The minimal polynomial of the Majorana–Hubbard model on a graph of six sites and six bonds

The γᵢ are Hermitian, with γᵢγⱼ + γⱼγᵢ = 2δᵢⱼ, and act on 8 states, of both fermion parities. A string is a Hermitian product such as iγ₁γ₂, and squares to 1. Without writing a matrix, find the lowest eigenvalue E₀ of
  H = −iγ₁γ₂ − 2iγ₂γ₃ − 2iγ₂γ₄ − 2iγ₃γ₅ + iγ₄γ₅ − iγ₅γ₆ + 2γ₂γ₃γ₄γ₅

Bounds are rounded outwards (lower ones down, upper ones up). Percentages come from the rounded numbers as printed, and are rounded up.

In H², only commuting pairs leave cross terms:
  2(−iγ₁γ₂)(−2iγ₃γ₅) = −4γ₁γ₂γ₃γ₅
  2(−iγ₁γ₂)(iγ₄γ₅) = 2γ₁γ₂γ₄γ₅
  2(−iγ₁γ₂)(−iγ₅γ₆) = −2γ₁γ₂γ₅γ₆
  2(−2iγ₂γ₃)(iγ₄γ₅) = 4γ₂γ₃γ₄γ₅
  2(−2iγ₂γ₃)(−iγ₅γ₆) = −4γ₂γ₃γ₅γ₆
  2(−2iγ₂γ₃)(2γ₂γ₃γ₄γ₅) = 8iγ₄γ₅
  2(−2iγ₂γ₄)(−2iγ₃γ₅) = 8γ₂γ₃γ₄γ₅
  2(−2iγ₂γ₄)(−iγ₅γ₆) = −4γ₂γ₄γ₅γ₆
  2(−2iγ₂γ₄)(2γ₂γ₃γ₄γ₅) = −8iγ₃γ₅
  2(−2iγ₃γ₅)(2γ₂γ₃γ₄γ₅) = −8iγ₂γ₄
  2(iγ₄γ₅)(2γ₂γ₃γ₄γ₅) = −4iγ₂γ₃
Multiplying on,
  H² = 19 − 4γ₁γ₂γ₃γ₅ + 2γ₁γ₂γ₄γ₅ − 2γ₁γ₂γ₅γ₆ + 12γ₂γ₃γ₄γ₅ − 4γ₂γ₃γ₅γ₆ + 8iγ₄γ₅ − 4γ₂γ₄γ₅γ₆ − 8iγ₃γ₅ − 8iγ₂γ₄ − 4iγ₂γ₃
  H³ = 72 − 31iγ₁γ₂ − 70iγ₂γ₃ − 82iγ₂γ₄ − 82iγ₃γ₅ + 53iγ₄γ₅ − 37iγ₅γ₆ + 90γ₂γ₃γ₄γ₅ − 4iγ₁γ₅ + 4γ₁γ₃γ₄γ₆ − 4iγ₂γ₆ + 8γ₁γ₂γ₄γ₅ − 8γ₁γ₂γ₃γ₅ − 8γ₂γ₄γ₅γ₆ − 4γ₂γ₃γ₅γ₆
  H⁴ = 769 − 152γ₁γ₂γ₃γ₅ + 76γ₁γ₂γ₄γ₅ − 76γ₁γ₂γ₅γ₆ + 648γ₂γ₃γ₄γ₅ − 152γ₂γ₃γ₅γ₆ + 400iγ₄γ₅ − 152γ₂γ₄γ₅γ₆ − 496iγ₃γ₅ − 496iγ₂γ₄ − 344iγ₂γ₃ − 96iγ₁γ₂ − 96iγ₅γ₆

Try H⁴ = a + bH + cH² + dH³. Four of the coefficients require
  γ₁γ₂γ₅γ₆: −2c = −76
  iγ₁γ₅: −4d = 0
  iγ₁γ₂: −b − 31d = −96
  constant: a + 19c + 72d = 769
The only solution is a = 47, b = 96, c = 38, d = 0, and it fits every string. No lower degree works, so the eigenvalues are exactly the roots of x⁴ − 38x² − 96x − 47. At x = −4.24 − u, it is u⁴ + 16.96u³ + 69.8656u² + 78.66…u + 0.0853…, which has no zero for u ≥ 0, and at x = −4.23 it has the other sign, about −0.69. So the lowest root lies between −4.24 and −4.23.

For comparison, start from the uniform mixture with iγ₂γ₃ = iγ₄γ₅ = 1. With c = cos θ and s = sin θ, U = exp(iθG/2) has U†PU = cP + i·sPG if P anticommutes with G. Apply U in turn for
  G = γ₂γ₃γ₄γ₆, c₁ = 21/29, s₁ = 20/29
  G = iγ₁γ₃, c₂ = 24/25, s₂ = 7/25
  G = iγ₃γ₄, c₃ = 12/13, s₃ = 5/13
  G = iγ₂γ₅, c₄ = 24/25, s₄ = −7/25
Only products of the fixed strings have nonzero means in the starting state, so ⟨iγ₁γ₂⟩ = s₂c₄ = 168/625, ⟨iγ₂γ₃⟩ = c₂c₃c₄ − c₁s₃s₄ = 218823/235625, ⟨iγ₂γ₄⟩ = c₂s₃c₄ + c₁c₃s₄ = 7884/47125, ⟨iγ₃γ₅⟩ = −c₁s₃c₄ − c₂c₃s₄ = −4536/235625, ⟨iγ₄γ₅⟩ = c₁c₃c₄ − c₂s₃s₄ = 35112/47125, ⟨iγ₅γ₆⟩ = s₁c₄ = 96/145, ⟨γ₂γ₃γ₄γ₅⟩ = −c₁c₂ = −504/725. This gives ⟨H⟩ = −168/625 − 2·(218823/235625) − 2·(7884/47125) − 2·(−4536/235625) + 35112/47125 − 96/145 + 2·(−504/725) ≤ −3.7296. So −4.24 ≤ E₀ ≤ −4.23, and that state misses at most 13% of E₀.